The one-dimensional soft-Coulomb model of [He–H–H]⁺

Three electrons on a continuous line repel by w(r) = 1/√(r² + 1), in atomic units. Fixed nuclei of charges 2, 1 and 1 at x = −3, 0 and 3 attract each with v(x) = −2/√((x + 3)² + 1) − 1/√(x² + 1) − 1/√((x − 3)² + 1). E is the lowest doublet, and E′ the lowest quartet. Nuclear repulsion is not included.

Bounds, including those on v, orbital energies and Onsager's cost, are rounded outwards (lower ones down, upper ones up). Gaps and the percentage recovered come from the printed numbers.

Cutting the line at ±12 with Neumann conditions can only lower E, and v ≥ −0.371 outside. With one, two or three electrons out there, their repulsion dropped and the rest bounded as below, the energy is at least −3.421 − 0.371 = −3.792, −2.019 − 2 × 0.371 = −2.761 or −3 × 0.371 = −1.113. So a lower bound for |x| < 12 holds on the whole line, up to −3.792.

At the nuclei, v(−3) = −2 − 1/√10 − 1/√37 = −2.481, v(0) = −2/√10 − 1 − 1/√10 = −1.949 and v(3) = −2/√37 − 1/√10 − 1 = −1.645. Inside the cuts, orbitals 1 to 4 have energies of at least −2.019, −1.637, −1.345, −1.089. Dropping w gives E ≥ −2 × 2.019 − 1.637 = −5.675.

Onsager: w is positive definite, so the three electrons with countercharges 1.3, 0.8 and 0.6 at −3, 0 and 3 have energy ≥ 0, self-terms included. In place of their repulsion, v becomes −0.7/√((x + 3)² + 1) − 0.2/√(x² + 1) − 0.4/√((x − 3)² + 1), at a cost of ½(3 + 1.3² + 0.8² + 0.6²)w(0) + 1.52w(3) + 0.78w(6) ≤ 3.454. The new levels inside the cuts give E ≥ −2 × 0.593 − 0.435 − 3.454 = −5.075, recovering 46% of w's effect (about 1.30).

A preliminary trial state gives E ≤ −4.37. Bazley's inequality w ≥ P[P(w + c)⁻¹P]⁻¹P − c holds for any projection P and shift c > 0. If P keeps the orbital products with energy under the cutoff −4.37 + 3c, all others stay at or above −4.37, and a finite matrix gives the bound. Projected singly, the pairs in the orbitals (1,1,2), even or odd under exchange, would trade means for harmonic means:
pair | number | ⟨w⟩ | 1/⟨1/(w + 0.1)⟩ − 0.1
(1,1) even | 1 | 0.712 | 0.637
(1,2) odd | 1.5 | 0.434 − 0.077 ≈ 0.357 | 0.318
(1,2) even | 0.5 | 0.434 + 0.077 ≈ 0.511 | 0.405
First order is about −5.675 + 0.712 + 1.5 × 0.357 + 0.5 × 0.511 ≈ −4.172. The cutoff −4.07 keeps 31 doublets and gives −4.393. The best trial state's main configurations in the first eight orbitals have these uncertified weights.
orbitals | energy | in that matrix's lowest state | in the best trial state
(1,1,2) | −2 × 2.019 − 1.637 = −5.675 | 0.5553 | 0.5394
(1,1,3) | −2 × 2.019 − 1.345 = −5.383 | 0.3802 | 0.3825
(1,1,4) | −2 × 2.019 − 1.089 = −5.127 | 0.0334 | 0.0352
(1,2,4) | −2.019 − 1.637 − 1.089 = −4.745 | 0.0117 | 0.0132
(2,2,3) | −2 × 1.637 − 1.345 = −4.619 | 0.0064 | 0.0089
(1,3,4) | −2.019 − 1.345 − 1.089 = −4.453 | 0.0037 | 0.0044
(1,2,3) | −2.019 − 1.637 − 1.345 = −5.001 | 0.0030 | 0.0031
all others | – | 0.0063 | 0.0133

Rayleigh–Ritz with walls at ±12 gives upper bounds, and gaps are relative to w's effect, 1.30.
c | cutoff | Neumann states | lower | upper | gap | time
0.1 | −4.07 | 31 | −4.393 | −4.370 | 1.8% | 0.11 s
0.3 | −3.47 | 80 | −4.3844 | −4.3775 | 0.53% | 0.14 s
0.7 | −2.27 | 316 | −4.3810 | −4.3791 | 0.15% | 0.21 s
1.5 | 0.13 | 1487 | −4.37988 | −4.37960 | 0.022% | 2.6 s
With fewer states, Neumann cuts at ±5 give −4.453 inside but only −4.670 outside, and walls there give −4.304. Neumann cuts at ±7 give −4.382 inside and −4.147 outside, and walls there give −4.378. Altogether −4.37988 ≤ E ≤ −4.37960.

The same method encloses the other state.
state | bound without w (inside the cuts) | main orbitals and weight | lower | upper | minus E
lowest quartet | −5.001 | (1,2,3), 87% | −4.089901 | −4.089852 | [0.289699, 0.290028]

Moving the three nuclei gives:
spacings | nuclear repulsion | that plus E | E′ − E
2, 2 | 3w(2) + 2w(4) = 1.8267 | [−3.13289, −3.13195] | [0.49959, 0.50086]
2.5, 2.5 | 3w(2.5) + 2w(5) = 1.5064 | [−3.13302, −3.13217] | [0.37558, 0.37663]
3, 3 | 3w(3) + 2w(6) = 1.277481 | [−3.10240, −3.10211] | [0.289699, 0.290028]
3.5, 3.5 | 3w(3.5) + 2w(7) = 1.1070 | [−3.0650, −3.0631] | [0.22893, 0.23109]
4.5, 4.5 | 3w(4.5) + 2w(9) = 0.8717 | [−2.9970, −2.9949] | [0.15591, 0.15809]